A strict-correlation bound on the ground state of three electrons hopping on 8 sites of a simple cubic lattice

A finite lattice model has three spin-½ electrons, at most two per site. The sites are A (0,0,0), B (0,1,0), C (1,1,0), D (0,0,1), E (1,0,1), F (0,1,1), G (1,1,1), H (0,0,2). The Coulomb pair energy 36/r is rounded to w = 36, 25, 21, 18, 16, 15 at squared distances r² = 1, 2, 3, 4, 5, 6. A pair on one site has w = 70. With n_i counting the particles on site i, the Hamiltonian is Ĥ = T + W, where W is the total repulsion and T hops with amplitude −t = −3 along the bonds AB, AD, BC, BF, CG, DE, DF, DH, EG, FG. E₀ is its lowest eigenvalue.

Bounds are rounded outwards (lower ones down, upper ones up). Gaps come from the printed numbers.

The pair energies are
   A  B  C  D  E  F  G  H
A 70 36 25 36 25 25 21 18
B    70 36 25 21 36 25 16
C       70 21 25 25 36 15
D          70 36 36 25 36
E             70 25 36 25
F                70 36 25
G                   70 21
H                      70

Upper bounds. Without hopping, the best configuration (list of occupied sites) is ACH, with repulsion 25 + 18 + 15 = 58, so E₀ ≤ 58. A trial vector from diagonalizing 224 states of least |S_z| gives E₀ ≤ 51.74, with ⟨n⟩ = A 0.60, B 0.33, C 0.42, D 0.06, E 0.11, F 0.07, G 0.44, H 0.98 (rounding makes them total 3.01). Gaps are relative to the 6.26 that hopping gains.

Lower bounds. For any potential u, Ĥ = (T + Σ u_i n_i) + (W − Σ u_i n_i). The first part describes free fermions, and is at least the sum of its lowest filled levels, which are rounded down here. The second is classical, and is at least its minimum over the 112 configurations.
1. Take u = 0. The filled levels sum to −2·8.15 − 3.83 = −20.13. The classical minimum is 58, at ACH. So E₀ ≥ 37.87 (gap 222%).
2. Take the mean field of the trial occupations, Σ_{j≠i} w_ij ⟨n_j⟩ + 35⟨n_i⟩, rounded and shifted: u = (4, 8, 5, 21, 8, 12, 7, 0). The filled levels sum to −2·0.68 + 0.21 = −1.15. The classical minimum is 75 − 36 = 39, at BDG. So E₀ ≥ 37.85 (gap 222%).
3. Maximize over u, which is Kohn–Sham theory with the strictly correlated functional, and round: u = (2, 4, 2, 13, 4, 9, 4, 0). The filled levels sum to −2·3.31 − 0.78 = −7.40. The classical minimum is 58 − 4 = 54, at ACH (tied with AGH, BDG, BEH, BGH and CFH). So E₀ ≥ 46.60 (gap 82%).

Before u is rounded, mixtures of the free ground states and of the classical minima share one density, A 0.37, B 0.48, C 0.52, D 0.14, E 0.12, F 0.15, G 0.36, H 0.86 (uncertified). The determinant of the filled levels is itself a trial state, with energy at most 63.7, which is worse than not hopping at all. The gap of 5.14 has two sources: the trial vector lies 3.27 above step 3's sum of levels and 1.87 above its classical minimum. Eight of the vector's likeliest configurations are
configuration | repulsion W | Σu | W − Σu above its minimum | probability
ACH | 25 + 18 + 15 = 58 | 4 | 0 | 0.273
AGH | 21 + 18 + 21 = 60 | 6 | 0 | 0.247
BGH | 25 + 16 + 21 = 62 | 8 | 0 | 0.158
BEH | 21 + 16 + 25 = 62 | 8 | 0 | 0.061
BCH | 36 + 16 + 15 = 67 | 6 | 7 | 0.058
CFH | 25 + 15 + 25 = 65 | 11 | 0 | 0.026
AFH | 25 + 18 + 25 = 68 | 11 | 3 | 0.023
AEH | 25 + 18 + 25 = 68 | 6 | 8 | 0.023

Changing the hopping, with u optimized anew and each gap relative to that hopping's gain:
t | E₀ ≥, with u = 0 | E₀ ≥, best u | E₀ ≤ | gap
1 | 51.2 | 55.95 | 57.22 | 163%
2 | 44.5 | 51.72 | 55.03 | 111%
3 | 37.8 | 46.60 | 51.74 | 82%
8 | 4.3 | 16.71 | 27.90 | 37%
20 | −76.2 | −61.37 | −45.51 | 15%
80 | −478.5 | −462.45 | −443.82 | 3.7%